The low levels of He₂H₃⁶⁺ as a piece of the body-centred cubic lattice

Nuclei 1–5, of charges 1, 2, 1, 2, 1, are fixed at (0,1,0), (1,0,1), (2,1,0), (3,2,1) and (4,1,0), in units of 1.2/√3. An electron in ℝ³, at distances r₁, …, r₅ from them, has H = −½Δ − 1/r₁ − 2/r₂ − 1/r₃ − 2/r₄ − 1/r₅ in atomic units. Which levels lie below −2.88, and in what order?

Bounds are rounded outwards (lower ones down, upper ones up). Gaps come from the printed bounds.

The point group C₂ makes the sites within {1,5} and {2,4} equivalent. Its 2 symmetry sectors are named here by a function that belongs to each, about the centroid, (s) being the invariant one. The second level of (s) is called 2(s). One s orbital on each of the 5 sites spans 3×(s) and 2×(x), and the 15 p orbitals span 7×(s) and 8×(x).

The table gives the distances Rᵢⱼ and, from their unrounded values, the potential of the other charges Zⱼ and ⟨H⟩ (rounded up) in each nucleus's own 1s orbital.
site | to 1 | to 2 | to 3 | to 4 | to 5 | Σ Zⱼ/Rᵢⱼ | 1s energy
1 | 0 | 1.2 | 1.39 | 2.30 | 2.77 | 3.62 | −3.64
2 | 1.2 | 0 | 1.2 | 1.96 | 2.30 | 3.12 | −5.07
3 | 1.39 | 1.2 | 0 | 1.2 | 1.39 | 4.78 | −4.39

By Birman–Schwinger, the levels below −(2.4)²/2 are as many as the eigenvalues above 2.4 of Σ ZᵢPᵢₙ/n, where Zᵢ is site i's charge and Pᵢₙ projects on its shell n of Sturmians (hydrogen orbitals with exponent 2.4) in the inner product of −½Δ + 2.88. Past shell N, replacing 1/n by 0 can only lower that count, and by 1/(N+1) only raise it. The larger count is finite once 7/(N+1) < 2.4, from N = 2 on. Interval arithmetic gives these numbers of levels in each sector, and of states in all:
N | (s) | (x) | states | time
2 | 1–11 | 0–9 | 1–20 | 8 ms
3 | 1–4 | 1–3 | 2–7 | 10 ms
4 | 2–4 | 2 | 4–6 | 20 ms
6 | 3 | 2 | 5 | 50 ms
So exactly 5 states, not counting spin, lie below −2.88.

Moving the exponent from 2.4 until a count changes encloses each level E.
level | N=4 (90 ms) | N=6 (0.2 s) | N=10 (2.3 s) | functions | last gap/(−E)
1(s) | [−5.74, −5.29] | [−5.63, −5.50] | [−5.589, −5.558] | 965 | 0.6%
2(s) | [−3.86, −3.27] | [−3.69, −3.52] | [−3.638, −3.604] | 965 | 0.9%
3(s) | [−3.23, −2.48] | [−3.12, −2.99] | [−3.094, −3.078] | 965 | 0.5%
1(x) | [−5.22, −4.27] | [−5.01, −4.76] | [−4.935, −4.876] | 960 | 1%
2(x) | [−3.61, −3.19] | [−3.505, −3.416] | [−3.483, −3.467] | 960 | 0.5%
Of 6 pairs of levels in different sectors, these columns order 4, 6 and 6. N = 10 proves 1(s) < 1(x) < 2(s) < 2(x) < 3(s).

The first excitation, to 1(x), costs between 0.623 and 0.713.

With all lengths times 2, N = 10 gives 1(s) in [−3.69, −3.50], 1(x) in [−3.66, −3.45], 2(s) in [−2.781, −2.718], 2(x) in [−2.373, −2.332] and 3(s) in [−2.260, −2.227]. These enclosures don't show that any pair changes order.